A one-dimensional cluster A₂BC with contact forces

The real line holds two bosons A of mass 3, one particle B of mass 5 and a fixed centre C. H = Σpᵢ²/2mᵢ + Σgᵢⱼδ(xᵢ − xⱼ) over six pairs (ħ = 1), where g(AA) = −2, g(AB) = −1, g(AC) = −1 and g(BC) = −4. Is A₂BC stable, and where is the bottom E of its spectrum?

Decimal bounds, including those on the margin of stability, are rounded outwards (lower ones down, upper ones up). Percentages come from the printed bounds.

A pair of reduced mass μ has the cusp exp(−κ|x|), with κ = −μg: κ(AA) = 2 × 3/2 = 3, κ(AB) = 1 × 15/8 = 15/8, κ(AC) = 1 × 3 = 3 and κ(BC) = 4 × 5 = 20. So A₂ is bound at −½ × 3 × 2 = −3, AB is bound at −½ × 15/8 × 1 = −15/16, AC is bound at −½ × 3 × 1 = −3/2 and BC is bound at −½ × 20 × 4 = −40.

Share each particle's kinetic energy equally among its attractive pairs (three for A, three for B), which then have reduced masses μ(AA) = 9/2, μ(AB) = 45/8, μ(AC) = 9 and μ(BC) = 15. That gives E ≥ −Σμg²/2 = −1149/8 = −143.6250.

Barta: E is at least the least Hψ/ψ of any positive ψ. The product ψ of the six cusps cancels every δ, and decays in each gap at the rate a = Σκ of the pairs spanning it. With vᵢ = −∂ᵢ ln ψ/mᵢ, the six orderings up to reflection have
ordering | a | v | Hψ/ψ = −Σ½mv² | probability, rounded to sum to 1
AABC | 63/8, 39/4, 26 | −21/8, −5/8, −13/4, 0 | −1323/128 − 75/128 − 845/32 = −2389/64 | 0.2440
AACB | 63/8, 39/4, 95/4 | −21/8, −5/8, 0, 19/4 | −1323/128 − 75/128 − 1805/32 = −4309/64 | 0.2671
ABAC | 63/8, 223/8, 26 | −21/8, −4, 5/8, 0 | −1323/128 − 40 − 75/128 = −3259/64 | 0.0854
ABCA | 63/8, 223/8, 63/8 | −21/8, −4, 0, 21/8 | −1323/128 − 40 − 1323/128 = −3883/64 | 0.2818
ACAB | 63/8, 223/8, 95/4 | −21/8, 0, 11/8, 19/4 | −1323/128 − 363/128 − 1805/32 = −4453/64 | 0.0934
BAAC | 95/4, 223/8, 26 | −19/4, −11/8, 5/8, 0 | −1805/32 − 363/128 − 75/128 = −3829/64 | 0.0283
The least value, in ACAB, proves E ≥ −4453/64 ≥ −69.5782. The probabilities go as 1/Πa, and averaging with their unrounded values gives E ≤ −56.7299.

The v need not be a gradient. Squaring ∂ᵢ + mᵢvᵢ proves E ≥ −max Σ½mv² whenever the separation speeds of two neighbours, before and after their exchange, add up to at least −2g: 4 for AA, 2 for AB, 2 for AC and 8 for BC. The centre C keeps v = 0. The optimum rounds to this, with v reversed and negated in mirror images.
ordering | v | Σ½mv²
AABC | −3.46, −1.46, −3.84, 0 | 58.0188
AACB | −2.97, −0.97, 0, 4.16 | 57.9067
ABAC | −3.16, −4.14, 0.24, 0 | 57.9138
ABCA | −2.64, −4, 0, 2.24 | 57.9808
ACAB | −2.34, 0, 1.03, 4.39 | 57.985
BAAC | −4.64, −1.66, 0.34, 0 | 58.1308
In ABCA, for instance, AB has −1.36 + 3.36 = 2 with BACA, BC has 4 + 4 = 8 with ACBA and CA has 2.24 − 0.24 = 2 with ABAC. Hence E ≥ −58.1308.

For an upper bound, let the rate in a gap depend freely on the two groups that it separates: a = 8 for A–ABC, 22.4 for B–A₂C, 28.9 for C–A₂B, 11.2 for A₂–BC and 27.9 for AB–AC.
ordering | probability, rounded to sum to 1 | v | Σ½mv² | contacts Σga
AABC | 0.2082 | −8/3, −16/15, −3.54, 0 | 43.70 | −16 − 11.2 − 115.6 = −142.8
AACB | 0.2686 | −8/3, −16/15, 0, 4.48 | 62.55 | −16 − 11.2 − 89.6 = −116.8
ABAC | 0.0836 | −8/3, −3.98, −1/3, 0 | 50.43 | −8 − 27.9 − 28.9 = −64.8
ABCA | 0.3019 | −8/3, −3.98, 0, 8/3 | 60.93 | −8 − 111.6 − 8 = −127.6
ACAB | 0.1078 | −8/3, 0, 11/6, 4.48 | 65.88 | −8 − 27.9 − 22.4 = −58.3
BAAC | 0.0299 | −4.48, −11/6, −1/3, 0 | 55.38 | −22.4 − 55.8 − 28.9 = −107.1
The unrounded entries give E ≤ −57.2592, and sums of 3, 8 and 24 such functions, with identical particles told apart and then symmetrized, give −57.3890, −57.5500 and −57.6022 (1.0 s).

Against E ≤ −57.6022, relative gaps are 149% for shared kinetic energy, 21% for Barta and 0.63% for the unrounded v, whose bound is −57.9676 (10 ms). Uncertified, the optimum's multipliers (and the trial state) give probability 0.343 (0.323) to ABCA, 0.262 (0.266) to AACB and 0.160 (0.186) to AABC, the trial state's three likeliest orderings, while ⟨δ⟩ is 4.90 (4.78) for AA, 5.83 (5.60) for AB, 6.28 (6.26) for AC and 20.48 (20.42) for BC.

The same bound on the fragments gives thresholds of at least −45.2034 for A + ABC, −43 for A₂ + BC, at least −8.3334 for B + A₂C, at least −6.2865 for C + A₂B and −39/16 for AB + AC. So A₂BC is stable, by at least 12.3988, or about 22% of |E|.